Confining the equilibrium size of ³E′ in two electrons on four charges 1/2 (centred triangle)

Two electrons move in the continuum around fixed point charges: X(2), X(3) and X(4) form an equilateral triangle, at a distance R from X(1) at its centre. In atomic units Ĥ = h₁ + h₂ + 1/r₁₂ + C/R, with h = −∇²/2 − (1/2)/r_X(1) − (1/2)/r_X(2) − (1/2)/r_X(3) − (1/2)/r_X(4). Here C/R is the centres' exact repulsion, so C is 3·(1/4)/1 + 3·(1/4)/1.732 ≈ 1.183. The point group is D3h, with X(1) at (0, 0, 0)R, X(2) at (1.00, 0, 0)R, X(3) at (−0.50, 0.87, 0)R and X(4) at (−0.50, −0.87, 0)R. E(R) is the lowest level in ³E′ (transforming like x). Where is its minimum, with the shape held fixed?

Bounds are rounded outwards (lower ones down, upper ones up), C is rounded down in the bound for small R, and each chord's constant term comes from its rounded slope. Gaps and percentages come from the printed numbers, and the gaps are rounded up.

At each size, h is replaced by certified lower bounds on its levels, and 1/r₁₂ by the smaller (Q r₁₂ Q)⁻¹ on a set Q of orbital pairs. That is Bazley's lower bound on E, and it also gives a ρ below the next level. A normalized ψ of K correlated Gaussians gives the upper bound λ, with residual r = (Ĥ − λ)ψ. For a shift c that makes Ĥ + c positive, (Ĥ − E)(Ĥ − ρ)/(Ĥ + c) ≥ 0. This weighted form of Temple's inequality puts E within the gap μ(ρ + c)/(ρ − λ) of λ, for a certified μ ≥ ⟨r|(Ĥ + c)⁻¹|r⟩, rounded up far enough to cover the rounding of λ. An uncertified scan with a small basis locates the well and guides the choice of sizes. At R = 2.78, where ρ = −0.303 and c = 1.445:

K | λ | weighted gap
8 | −0.4062 | 0.00476·1.142/0.1032 ≤ 0.0527
16 | −0.4080 | 0.00112·1.142/0.1050 ≤ 0.0122
32 | −0.40846 | 0.000195·1.142/0.10546 ≤ 0.00212
64 | −0.408540 | 2.42×10⁻⁵·1.142/0.105540 ≤ 0.000262
128 | −0.4085489 | 3.12×10⁻⁶·1.142/0.1055489 ≤ 0.0000338

The well's lowest upper bound is U = −0.4085489, at R = 2.78. Other sizes, each with its own c, can do with fewer Gaussians where they lie well above that:

R | Bazley | ρ | K | λ | weighted gap | best lower bound L | seconds
1.5 | −0.3268 | −0.233 | 8 | −0.3212 | 0.00704·1.689/0.0882 ≤ 0.1349 | −0.3268 | 27
2.3 | −0.4039 | −0.297 | 64 | −0.401997 | 3.00×10⁻⁵·1.279/0.104997 ≤ 0.000366 | −0.402363 | 38
2.63 | −0.4098 | −0.303 | 128 | −0.4079919 | 3.74×10⁻⁶·1.178/0.1049919 ≤ 0.0000420 | −0.4080339 | 84
2.73 | −0.4101 | −0.304 | 128 | −0.4084794 | 3.80×10⁻⁶·1.153/0.1044794 ≤ 0.0000420 | −0.4085214 | 81
2.78 | −0.4103 | −0.303 | 128 | −0.4085489 | 3.12×10⁻⁶·1.142/0.1055489 ≤ 0.0000338 | −0.4085827 | 83
2.85 | −0.4101 | −0.303 | 128 | −0.4084733 | 3.13×10⁻⁶·1.132/0.1054733 ≤ 0.0000336 | −0.4085069 | 78
2.98 | −0.4095 | −0.304 | 128 | −0.4078679 | 2.81×10⁻⁶·1.11/0.1038679 ≤ 0.0000301 | −0.4078980 | 77
3.5 | −0.4027 | −0.299 | 64 | −0.401313 | 2.51×10⁻⁵·0.863/0.102313 ≤ 0.000212 | −0.401525 | 34
6 | −0.3519 | −0.275 | 8 | −0.3483 | 0.00517·0.748/0.0733 ≤ 0.0528 | −0.3519 | 19
13 | −0.2853 | −0.280 | 8 | −0.2805 | 0.00149·0.769/0.0005 ≤ 2.2917 | −0.2853 | 48

Scaling lengths by R turns R²Ĥ into a kinetic energy plus R times a fixed potential, so R²E is concave and lies above its chords. Between sizes a and b, R²(E − U) is therefore at least its own chord less |U|(R − a)(b − R). Give each size with L > U the reach w = R√((L − U)/|U|), rounded down. By Cauchy–Schwarz, E stays above U between two sizes whose reaches add up to more than the step between them:

R | L − U | w | w + next w, against the step
1.5 | 0.0817489 | 0.67 | 0.953 > 0.8
2.3 | 0.0061859 | 0.283 | 0.3763 > 0.33
2.63 | 0.0005150 | 0.0933 | 0.1156 > 0.1
2.73 | 0.0000275 | 0.0223 | —
2.78 | −0.0000338 | no reach | —
2.85 | 0.0000420 | 0.0288 | 0.1468 > 0.13
2.98 | 0.0006509 | 0.118 | 0.576 > 0.52
3.5 | 0.0070239 | 0.458 | 2.688 > 2.5
6 | 0.0566489 | 2.23 | 9.37 > 7
13 | 0.1232489 | 7.14 | —

For small R, uniting the centres and dropping the electrons' repulsion (1s 2s, charge 2) gives E ≥ −2.5 + 1.183/R, which is at least −0.14 up to R = 0.5. Its reach there is 0.405, and 1.075 > 1 joins it to R = 1.5. Over R ≤ 13, then, E is lowest between R = 2.73 and 2.85 (±2.2%), which proves a local minimum. The chords there, rounded down to R²E ≥ 3.1262992 − 2.2604280R and 3.2127492 − 2.2915251R, keep E above −0.408593 and −0.408614, so that minimum is in [−0.408614, −0.4085489]. Reaching R = 13 from there costs at least 0.1232489. The minimum is between 0.1585489 and 0.158614 below separated centres with one 1s electron on a charge 1/2 and one 1s electron on another charge 1/2 (−1/8 − 1/8 = −0.25), a depth known to ±0.021%. Other ways of breaking up, or of changing shape, may lie lower. Bazley's bounds alone first exceed U at R = 2.3 and 3.5, going outwards.